The monomer–dimer gas on the square-kagome lattice with two types of bond

The infinite square-kagome lattice has sites A to F in each cell (r₁,r₂). With a bare letter meaning cell 0, the bonds of type 1 are the translates of A–C, A–D, A–F(0,−1), B–C(1,0), B–E, B–F(0,−1), C–D, C–E(−1,0), D–F and E–F; those of type 2 are the translates of A–B and D–E. Dimers cover bonds, no two sharing a site, with activity z on type 1 and 2z on type 2, where z = 1. Bound the pressure p = lim (ln Z)/N per site.

Bounds are rounded outwards (lower ones down, upper ones up). Gaps and percentages come from the printed numbers.

By Heilmann–Lieb the matching polynomial's roots are real, with squares x ≤ 4×4 = 16, as a path continues along bonds of total weight at most 4. So p is the mean of g(x) = ½ ln(1 + x), whose derivatives alternate in sign. By Godsil, ⟨xᵏ⟩ counts closed walks of length 2k on the tree of self-avoiding paths, each outward step weighted by its activity over z.

From A, B, D or E, the paths of 1, 2, … steps weigh 5, 16, 50, 150, 439, and the closed walks of 2, 4, … steps 5, 5² + 2×3 + 4 + 2×3 = 41, 5³ + 2×5×16 + 2×3² + 4² + 2×3² + 50 = 387, then 3911 and 41129.
From C, the paths of 1, 2, … steps weigh 4, 16, 48, 148, 420, and the closed walks of 2, 4, … steps 4, 4² + 4×4 = 32, 4³ + 2×4×16 + 4×4² + 48 = 304, then 3108 and 33072.
From F, the paths of 1, 2, … steps weigh 4, 16, 44, 144, 412, and the closed walks of 2, 4, … steps 4, 4² + 4×4 = 32, 4³ + 2×4×16 + 4×4² + 44 = 300, then 3028 and 31900.
With four rings of 3 bonds per cell, of total weight 6, the mean first departs from that on the tree of all non-reversing paths at k = 3: 1094/3 − 6×6/6 = 1076/3.

For k = 0, 1, …, the moments mₖ = ⟨xᵏ⟩ begin 1, 14/3, 38, 1076/3, 3630, 38248, 413654, 13669432/3. The means of (16 − x)xᵏ begin 34/3, 110/3, 748/3, 6326/3, 19832, 198314.

A Gauss, Radau or Lobatto rule replaces the spectrum by a few weighted nodes with the same moments up to order K, fixing none, one or both ends of x's range as nodes. The others are the roots of a polynomial that is orthogonal under the weight which vanishes at those ends. The rule integrates a Hermite interpolant of g, whose remainder has one sign, so rules with a node at 0 give lower bounds and the others upper bounds.
K = 1: Lobatto gives (17/24) g(0) + (7/24) g(16), so p ≥ 0.413.
   Gauss gives g(14/3), so p ≤ 0.868.
K = 2: Radau gives (73/171) g(0) + (98/171) g(57/7), so p ≥ 0.634.
   Radau gives (578/651) g(55/17) + (73/651) g(16) ≈ 0.641 + 0.159, so p ≤ 0.800.
K = 3: Lobatto gives (101/272) g(0) + 0.5861 g(34/5) + (47/1104) g(16) ≈ 0 + 0.602 + 0.060, so p ≥ 0.662.
   Gauss, from the roots of 73x² − 816x + 1034, gives 0.6116 g(1.457) + 0.3884 g(9.721) ≈ 0.275 + 0.461, so p ≤ 0.736.
K = 4: Radau, from the roots of 517x² − 7449x + 20921, gives 0.2775 g(0) + 0.44089 g(3.8229) + 0.2816 g(10.59) ≈ 0 + 0.3468 + 0.3450, so p ≥ 0.691.
   Radau, from the roots of 1111x² − 11067x + 11363, gives 0.5565 g(1.162) + 0.42721 g(8.7989) + 0.01630 g(16) ≈ 0.215 + 0.488 + 0.023, so p ≤ 0.726.
K = 5: Lobatto, from the roots of 34089x² − 453178x + 1121183, gives 0.2559 g(0) + 0.4188 g(3.287) + 0.3196 g(10.01) + 0.005728 g(16) ≈ 0 + 0.305 + 0.383 + 0.008, so p ≥ 0.696.
   Gauss, from the roots of 17415x³ − 301328x² + 1268211x − 714034, gives 0.43243 g(0.6637) + 0.34654 g(5.593) + 0.22103 g(11.05) ≈ 0.110 + 0.327 + 0.275, so p ≤ 0.712.
K = 6: Radau, from the roots of 357017x³ − 7339494x² + 42742779x − 61664028, gives 0.2116 g(0) + 0.33846 g(2.1591) + 0.27217 g(7.0475) + 0.17776 g(11.351) ≈ 0 + 0.19466 + 0.28379 + 0.22342, so p ≥ 0.7018.
   Radau, from the roots of 6884607x³ − 111631002x² + 426728365x − 205651604, gives 0.4030 g(0.5616) + 0.3413 g(4.987) + 0.25360 g(10.666) + 0.002090 g(16) ≈ 0.0898 + 0.3054 + 0.3115 + 0.0030, so p ≤ 0.7097.

Gaps are relative to the last row's midpoint, p ≈ 0.705, and some odd K are skipped.
K | p ≥ | p ≤ | gap/p
6 | 0.7018 | 0.7097 | 1.1%
7 | 0.7029 | 0.7069 | 0.57%
8 | 0.7043 | 0.7064 | 0.30%
10 | 0.70501 | 0.70555 | 0.077%
12 | 0.70517 | 0.70533 | 0.023%
14 | 0.705217 | 0.705259 | 0.0060%
15 | 0.705222 | 0.705245 | 0.0033%
These rules and 15 exact moments took 0.8 s. The Mayer series begins 7/3 − 19/2 + 538/9 − 1815/4 ≈ −401.1, with growing terms. At K = 8, knowing only x ≤ 32 gives p ≤ 0.7067, and having no ceiling p ≤ 0.7069, which multiply the gap by 1.1 and 1.2.

The covered share of the sites is ρ = ⟨zx/(1 + zx)⟩. Its derivatives in x alternate too, and the rules without the top node are Padé approximants. These are the first few.
ρ ≤ 14z/(3 + 14z) ≤ 0.8236
ρ ≥ 98z/(21 + 171z) ≥ 0.5104
ρ ≤ (1022z + 3102z²)/(219 + 2448z + 3102z²) ≤ 0.7149
ρ ≥ (7238z + 45348z²)/(1551 + 22347z + 62763z²) ≥ 0.6068
ρ ≤ (243810z + 2233282z² + 2142102z³)/(52245 + 903984z + 3804633z² + 2142102z³) ≤ 0.6692
K = 15 gives 0.64638 ≤ ρ ≤ 0.64658. The Bethe approximation, which ignores rings, gives p ≈ 0.7105, and that lies 0.75% of p above the upper bound.